Casimir bounds for a Heisenberg magnet on a triangular prism

Site i has spin sᵢ and spin vector Sᵢ (ħ = 1). Enclose the lowest eigenvalue E₀ of
  (a) H = −S₁·S₂ + 2S₁·S₃ + 2S₁·S₄ + 2S₂·S₃ − S₂·S₅ + 2S₃·S₆ + 2S₄·S₅ + 2S₄·S₆ − S₅·S₆, with all spins 1/2
  (b) H = S₁·S₂ + S₁·S₃ + 3S₁·S₄ + S₂·S₃ + 3S₂·S₅ + 3S₃·S₆ + S₄·S₅ + S₄·S₆ + S₅·S₆, with all spins 1/2

(a) Giving each term its own lowest eigenvalue, E₀ ≥ −39/4. Larger blocks can do better, and the addition of angular momenta solves some of them.

If the spins of two groups of sites add up to p ≥ q, the scalar product of their spin vectors is at least −q(p + 1). Allowing stars (a site with some of its neighbours), write H as the sum of the left sides in
  −S₁·S₂ ≥ −1/4
  −S₂·S₅ ≥ −1/4
  −S₅·S₆ ≥ −1/4
  2S₃·(S₁ + S₂ + S₆) ≥ −2·(1/2)·(5/2) = −5/2
  2S₄·(S₁ + S₅ + S₆) ≥ −5/2
So E₀ ≥ −23/4 = −5.75. Allowing fully connected groups gains nothing. Allowing bipartite blocks (two groups with every bond between them) gains nothing.

For an upper bound, take the state with
  S₁ + S₂ + S₅ + S₆ (spin 2) and S₃ + S₄ (spin 1) coupled to spin 1 up, with scalar product −3 and ⟨S₁ᶻ⟩ = ⟨S₂ᶻ⟩ = ⟨S₅ᶻ⟩ = ⟨S₆ᶻ⟩ = 3/8, ⟨S₃ᶻ⟩ = ⟨S₄ᶻ⟩ = −1/4
In a group of sites at its largest spin p, Sᵢ acts as sᵢ/p times the group's spin, and an inner bond gives sᵢsⱼ. The moments follow from a rule: if spins p and q are coupled to total spin S with Sᶻ = S, the first has the mean z component [S(S+1) + p(p+1) − q(q+1)]/(2S + 2). This gives ⟨H⟩ = −1/4 + 2·(−3/8) + 2·(−3/8) + 2·(−3/8) − 1/4 + 2·(−3/8) + 2·(−3/8) + 2·(−3/8) − 1/4 = −21/4 = −5.25.

Hence −5.75 ≤ E₀ ≤ −5.25, a gap of 9.5% of the trial energy's depth below the spectrum's mean (at 0). Numerically (uncertified) E₀ ≈ −5.5714, so the upper bound has 64% of the slack.

(b) Term by term, E₀ ≥ −45/4.

Allowing stars, write H as the sum of the left sides in
  2S₁·S₄ ≥ −2·(1/2)·(3/2) = −3/2
  2S₂·S₅ ≥ −3/2
  2S₃·S₆ ≥ −3/2
  (1/2)S₁·(S₂ + S₃ + S₄) ≥ −(1/2)·(1/2)·(5/2) = −5/8
  (1/2)S₂·(S₁ + S₃ + S₅) ≥ −5/8
  (1/2)S₃·(S₁ + S₂ + S₆) ≥ −5/8
  (1/2)S₄·(S₁ + S₅ + S₆) ≥ −5/8
  (1/2)S₅·(S₂ + S₄ + S₆) ≥ −5/8
  (1/2)S₆·(S₃ + S₄ + S₅) ≥ −5/8
The shared terms add up: 2 + 1/2 + 1/2 = 3 for S₁·S₄, S₂·S₅, S₃·S₆; 1/2 + 1/2 = 1 for S₁·S₂, S₁·S₃, S₂·S₃, S₄·S₅, S₄·S₆, S₅·S₆. So E₀ ≥ −33/4 = −8.25. Allowing fully connected groups gains nothing. Allowing bipartite blocks gains nothing.

For an upper bound, take 5a − b − c, where a = (1,4)(2,5)(3,6), b = (1,5)(2,6)(3,4), c = (1,6)(2,4)(3,5) are products of singlets (↑↓ − ↓↑)/√2. Between two of them, Sᵢ·Sⱼ is −3/4 or 3/4 times the overlap if their bonds link i to j in an odd or even number of steps, and otherwise 0. So
  ⟨a|H|a⟩ = (3/4)(−3 − 3 − 3) = −27/4
  ⟨a|b⟩ = 1/4, ⟨a|H|b⟩ = (3/16)(1 + 1 − 3 + 1 − 3 − 3 + 1 + 1 + 1) = −9/16
  ⟨a|c⟩ = 1/4, ⟨a|H|c⟩ = (3/16)(1 + 1 − 3 + 1 − 3 − 3 + 1 + 1 + 1) = −9/16
  ⟨b|H|b⟩ = (3/4)(0) = 0
  ⟨b|c⟩ = 1/4, ⟨b|H|c⟩ = (3/16)(1 + 1 − 3 + 1 − 3 − 3 + 1 + 1 + 1) = −9/16
  ⟨c|H|c⟩ = (3/4)(0) = 0
and ⟨H⟩ = [25·(−27/4) − 10·(−9/16) − 10·(−9/16) + 2·(−9/16)]/[25 − 10·(1/4) − 10·(1/4) + 1 + 2·(1/4) + 1] = −7.05.

Hence −8.25 ≤ E₀ ≤ −7.05, a gap of 17% of the trial energy's depth below the spectrum's mean (at 0). Numerically E₀ ≈ −7.1041, so the lower bound has 95% of the slack.